From DQG towards DQG+T1+T2, one inequality at a time: the H₅⁻ star at 2 Å, (6e, 5o)

The 5 protons are one at the centre (last) and 4 equally spaced on a circle of radius 2 Å about it. H is the Coulomb Hamiltonian of 6 electrons in the 5 natural orbitals of a ¹Ag CASSCF/6-31G solution. This finite model is defined by its integrals in double precision, and its lower bounds say nothing about the continuum.

Orbitals (D2h labels; main atomic weights):
1 (ag): σ; H5 1s 51%, H1/H2/H3/H4 1s 48%
2 (b₁u): nonbonding; H2/H4 1s 98%
3 (b₂u): nonbonding; H1/H3 1s 98%
4 (ag): nonbonding; H1/H2/H3/H4 1s 99%
5 (ag): σ*; H1/H2/H3/H4 1s 51%, H5 1s 47%

The determinant Φ with occupations |22200⟩ lies at −2.2713 hartree. E is H's lowest singlet eigenvalue, in millihartree (mEh) from there, and −E will be called the correlation energy. Starting from the DQG lower bound, how much does each short violated inequality of type T1 or T2 buy?

Energy bounds are rounded outwards (lower ones down, upper ones up). The gaps and percentages that follow come from the printed numbers.

⟨H⟩ is linear in the one- and two-electron density matrices (the moments), so its minimum under conditions that every state obeys is a lower bound, here certified in interval arithmetic. The minimizing moments are called the optimum. With annihilators a, occupations n = a†a and their total N, ⟨B†B⟩ ≥ 0 for any linear combination B of monomials aa (D), a†a† (Q) or a†a (G). For aaa (T1) or a†aa (T2), the three-electron terms cancel in ⟨B†B + BB†⟩ ≥ 0. The moments are spin-invariant, and obey the sum rules ⟨X(N − 6)⟩ = ⟨XS_z⟩ = 0 for X = 1 or a†a.

Full CI (19 ¹Ag functions) gives a state Ψ with the leading weights |22200⟩ 0.562, |22020⟩ 0.101, |20220⟩ 0.101, |22011⟩ 0.083, |20211⟩ 0.083, |20022⟩ 0.029 and occupations 1.961, 1.546, 1.546, 0.640, 0.306. With such a weight, Φ may lie well above the Hartree–Fock determinant, which would make relative gaps look smaller. Ψ proves E ≤ −224.5850 and is numerically exact, so a lower bound's gap to that is its own slack. DQG gives E ≥ −234.75, a gap of 4.5% of the correlation energy, and DQG+T1+T2 gives E ≥ −224.5866 (0.00071%, in 0.1 s). Each step below finds a few monomials that expose a violation in the last optimum, imposes the condition on all their combinations (a small block of its matrix), and minimizes again. Progress is given as a share of the way from DQG to DQG+T1+T2. Moments are uncertified, and those of the DQG optimum include the occupations 1.906, 1.555, 1.555, 0.662, 0.322.

Step 1. The optimum violates T2 on orbitals 1 [σ], 4 [nonbonding] and 5 [σ*]. Take B₁ = a†₄↓a₅↑a₁↑ and B₂ = a†₁↓a₄↑a₁↑ (braces are anticommutators).
rounded mean of | Ψ | DQG
{B₁†, B₁} = n₁↑(1−n₄↓)n₅↑ + (1−n₁↑)n₄↓(1−n₅↑) = n₄↓ − n₁↑n₄↓ + n₁↑n₅↑ − n₄↓n₅↑ | 0.020 | 0.031
{B₂†, B₂} = n₁↑(1−n₁↓)n₄↑ + (1−n₁↑)n₁↓(1−n₄↑) | 0.000 | −0.008
{B₁†, B₂} = [n₁↑ + (1−n₁↑)]a†₁↓a†₅↑a₄↓a₄↑ = a†₁↓a†₅↑a₄↓a₄↑ | −0.001 | 0.034
The last column's −0.008 for B₂ is already impossible, and the cross term makes it worse. For B = B₁ − B₂, ⟨B†B + BB†⟩ = 0.031 − 0.008 − 2×0.034 = −0.045, against 0.022 in Ψ. Then E ≥ −233.64, up by 1.11, and 11% of the way.

Step 2. The optimum violates T2 on orbitals 1 [σ] and 5 [σ*]. Take B₁ = a†₅↓a₅↑a₁↑ and B₂ = a†₁↓a₅↑a₁↑.
rounded mean of | Ψ | after step 1
{B₁†, B₁} = n₁↑n₅↑(1−n₅↓) + (1−n₁↑)(1−n₅↑)n₅↓ = n₅↓ + n₁↑n₅↑ − n₁↑n₅↓ − n₅↑n₅↓ | 0.083 | 0.071
{B₂†, B₂} = n₁↑(1−n₁↓)n₅↑ + (1−n₁↑)n₁↓(1−n₅↑) | 0.002 | 0.000
{B₁†, B₂} = −[n₁↑n₅↑ − (1−n₁↑)(1−n₅↑)]a†₁↓a₅↓ = (1 − n₁↑ − n₅↑)a†₁↓a₅↓ | −0.013 | −0.029
For B = B₁ + 2B₂, the last column gives ⟨B†B + BB†⟩ = 0.071 + 4×0.000 − 4×0.029 = −0.045, against 0.039 in Ψ. Then E ≥ −233.21, up by 0.43, and 15% of the way.

Step 3. The optimum violates T2 on orbitals 2, 4 [nonbonding] and 5 [σ*]. Take B₁ = a†₅↓a₄↑a₂↑, B₂ = a†₄↓a₅↑a₂↑ and B₃ = a†₅↓a₅↑a₂↑.
rounded mean of | Ψ | after step 2
{B₁†, B₁} = n₂↑n₄↑(1−n₅↓) + (1−n₂↑)(1−n₄↑)n₅↓ = n₅↓ + n₂↑n₄↑ − n₂↑n₅↓ − n₄↑n₅↓ | 0.112 | 0.139
{B₂†, B₂} = n₂↑(1−n₄↓)n₅↑ + (1−n₂↑)n₄↓(1−n₅↑) | 0.125 | 0.133
{B₃†, B₃} = n₂↑n₅↑(1−n₅↓) + (1−n₂↑)(1−n₅↑)n₅↓ | 0.083 | 0.071
{B₁†, B₂} = −[n₂↑ + (1−n₂↑)]a†₄↑a†₄↓a₅↓a₅↑ = −a†₄↑a†₄↓a₅↓a₅↑ | −0.062 | −0.006
{B₁†, B₃} = [n₂↑(1−n₅↓) − (1−n₂↑)n₅↓]a†₄↑a₅↑ = (n₂↑ − n₅↓)a†₄↑a₅↑ | 0.085 | 0.077
{B₂†, B₃} = −[n₂↑n₅↑ − (1−n₂↑)(1−n₅↑)]a†₅↓a₄↓ = (1 − n₂↑ − n₅↑)a†₅↓a₄↓ | −0.085 | −0.090
For B = B₁ − B₂ − 2B₃, the last column gives ⟨B†B + BB†⟩ = 0.139 + 0.133 + 4×0.071 + 2×0.006 − 4×0.077 − 4×0.090 = −0.100, against 0.013 in Ψ. Then E ≥ −232.74, up by 0.47, and 20% of the way.

Step 4. The optimum violates T2 on orbitals 1 [σ] and 2, 4 [nonbonding]. Take B₁ = a†₂↓a₂↑a₁↑ and B₂ = a†₁↓a₄↑a₁↑.
rounded mean of | Ψ | after step 3
{B₁†, B₁} = n₁↑n₂↑(1−n₂↓) + (1−n₁↑)(1−n₂↑)n₂↓ = n₂↓ + n₁↑n₂↑ − n₁↑n₂↓ − n₂↑n₂↓ | 0.000 | 0.011
{B₂†, B₂} = n₁↑(1−n₁↓)n₄↑ + (1−n₁↑)n₁↓(1−n₄↑) | 0.000 | 0.005
{B₁†, B₂} = −[n₁↑ + (1−n₁↑)]a†₁↓a†₂↑a₄↑a₂↓ = −a†₁↓a†₂↑a₄↑a₂↓ | 0.000 | −0.018
In the last column the cross term's size exceeds the Cauchy–Schwarz limit √(0.011×0.005) = 0.007. For B = B₁ + B₂, ⟨B†B + BB†⟩ = 0.011 + 0.005 − 2×0.018 = −0.020, against 0.000 in Ψ. Then E ≥ −232.08, up by 0.66, and 26% of the way.

Step 5. The optimum violates T2 on orbitals 1 [σ], 3, 4 [nonbonding] and 5 [σ*]. Take B₁ = a†₃↓a₄↑a₁↑ and B₂ = a†₃↓a₅↑a₁↑.
rounded mean of | Ψ | after step 4
{B₁†, B₁} = n₁↑(1−n₃↓)n₄↑ + (1−n₁↑)n₃↓(1−n₄↑) = n₃↓ − n₁↑n₃↓ + n₁↑n₄↑ − n₃↓n₄↑ | 0.184 | 0.129
{B₂†, B₂} = n₁↑(1−n₃↓)n₅↑ + (1−n₁↑)n₃↓(1−n₅↑) | 0.082 | 0.048
{B₁†, B₂} = [n₁↑(1−n₃↓) − (1−n₁↑)n₃↓]a†₄↑a₅↑ = (n₁↑ − n₃↓)a†₄↑a₅↑ | 0.085 | 0.093
In the last column the cross term's size exceeds the Cauchy–Schwarz limit √(0.129×0.048) = 0.079. For B = B₁ − 2B₂, ⟨B†B + BB†⟩ = 0.129 + 4×0.048 − 4×0.093 = −0.051, against 0.172 in Ψ. Then E ≥ −231.80, up by 0.28, and 29% of the way.

Step 6. The optimum violates T2 on orbitals 1 [σ] and 3, 4 [nonbonding]. Take B₁ = a†₃↓a₃↑a₁↑ and B₂ = a†₁↓a₄↑a₁↑.
rounded mean of | Ψ | after step 5
{B₁†, B₁} = n₁↑n₃↑(1−n₃↓) + (1−n₁↑)(1−n₃↑)n₃↓ = n₃↓ + n₁↑n₃↑ − n₁↑n₃↓ − n₃↑n₃↓ | 0.000 | 0.016
{B₂†, B₂} = n₁↑(1−n₁↓)n₄↑ + (1−n₁↑)n₁↓(1−n₄↑) | 0.000 | 0.006
{B₁†, B₂} = −[n₁↑ + (1−n₁↑)]a†₁↓a†₃↑a₄↑a₃↓ = −a†₁↓a†₃↑a₄↑a₃↓ | 0.000 | 0.020
In the last column the cross term's size exceeds the Cauchy–Schwarz limit √(0.016×0.006) = 0.010. For B = B₁ − B₂, ⟨B†B + BB†⟩ = 0.016 + 0.006 − 2×0.020 = −0.018, against 0.000 in Ψ. Then E ≥ −231.43, up by 0.37, and 33% of the way.

Step 7. The optimum violates T1 on orbitals 2, 3, 4 [nonbonding] and 5 [σ*]. Take B₁ = a₅↑a₃↓a₂↑ and B₂ = a₄↑a₃↓a₂↑.
rounded mean of | Ψ | after step 6
{B₁†, B₁} = n₂↑n₃↓n₅↑ + (1−n₂↑)(1−n₃↓)(1−n₅↑) = 1 − n₂↑ − n₃↓ − n₅↑ + n₂↑n₃↓ + n₂↑n₅↑ + n₃↓n₅↑ | 0.013 | 0.014
{B₂†, B₂} = n₂↑n₃↓n₄↑ + (1−n₂↑)(1−n₃↓)(1−n₄↑) | 0.000 | 0.005
{B₁†, B₂} = [n₂↑n₃↓ − (1−n₂↑)(1−n₃↓)]a†₅↑a₄↑ = −(1 − n₂↑ − n₃↓)a†₅↑a₄↑ | 0.000 | −0.019
In the last column the cross term's size exceeds the Cauchy–Schwarz limit √(0.014×0.005) = 0.008. For B = B₁ + B₂, ⟨B†B + BB†⟩ = 0.014 + 0.005 − 2×0.019 = −0.019, against 0.013 in Ψ. Then E ≥ −231.10, up by 0.33, and 36% of the way.

Step 8. The optimum violates T1 on orbitals 1 [σ], 2, 3, 4 [nonbonding] and 5 [σ*]. Take B₁ = a₂↓a₂↑a₁↑, B₂ = a₃↓a₃↑a₁↑ and B₃ = a₅↓a₄↑a₁↑.
rounded mean of | Ψ | after step 7
{B₁†, B₁} = n₁↑n₂↑n₂↓ + (1−n₁↑)(1−n₂↑)(1−n₂↓) = 1 − n₁↑ − n₂↑ − n₂↓ + n₁↑n₂↑ + n₁↑n₂↓ + n₂↑n₂↓ | 0.760 | 0.742
{B₂†, B₂} = n₁↑n₃↑n₃↓ + (1−n₁↑)(1−n₃↑)(1−n₃↓) | 0.760 | 0.741
{B₃†, B₃} = n₁↑n₄↑n₅↓ + (1−n₁↑)(1−n₄↑)(1−n₅↓) | 0.112 | 0.079
{B₁†, B₂} = [n₁↑ + (1−n₁↑)]a†₂↑a†₂↓a₃↓a₃↑ = a†₂↑a†₂↓a₃↓a₃↑ | 0.028 | 0.018
{B₁†, B₃} = [n₁↑ + (1−n₁↑)]a†₂↑a†₂↓a₅↓a₄↑ = a†₂↑a†₂↓a₅↓a₄↑ | 0.187 | 0.177
{B₂†, B₃} = [n₁↑ + (1−n₁↑)]a†₃↑a†₃↓a₅↓a₄↑ = a†₃↑a†₃↓a₅↓a₄↑ | −0.187 | −0.180
For B = B₁ − B₂ − 4B₃, the last column gives ⟨B†B + BB†⟩ = 0.742 + 0.741 + 16×0.079 − 2×0.018 − 8×0.177 − 8×0.180 = −0.145, against 0.264 in Ψ. Then E ≥ −230.71, up by 0.39, and 40% of the way.

Some later steps, taken in the same way:
step | type | the block's lowest eigenvalue | E ≥ | of the way | gap over −E
10 | T2 | −0.0080 | −230.57 | 41% | 2.7%
15 | T2 | −0.0047 | −229.40 | 53% | 2.1%
20 | T2 | −0.0060 | −228.80 | 59% | 1.9%
30 | T2 | −0.0015 | −228.00 | 66% | 1.5%
38 | T2 | −0.000015 | −227.77 | 69% | 1.4%

At step 10, withdrawing the block of step 1, 2, 3, 4, 5, 6, 7 or 8 would cost 0.23, 0.55, 0.22, 0.67, under 0.01, 0.45, 0.14 or 0.47 mEh. After step 38 the search finds nothing more to add. After step 38, the whole matrices still have an eigenvalue of −0.011 in T1 and −0.016 in T2.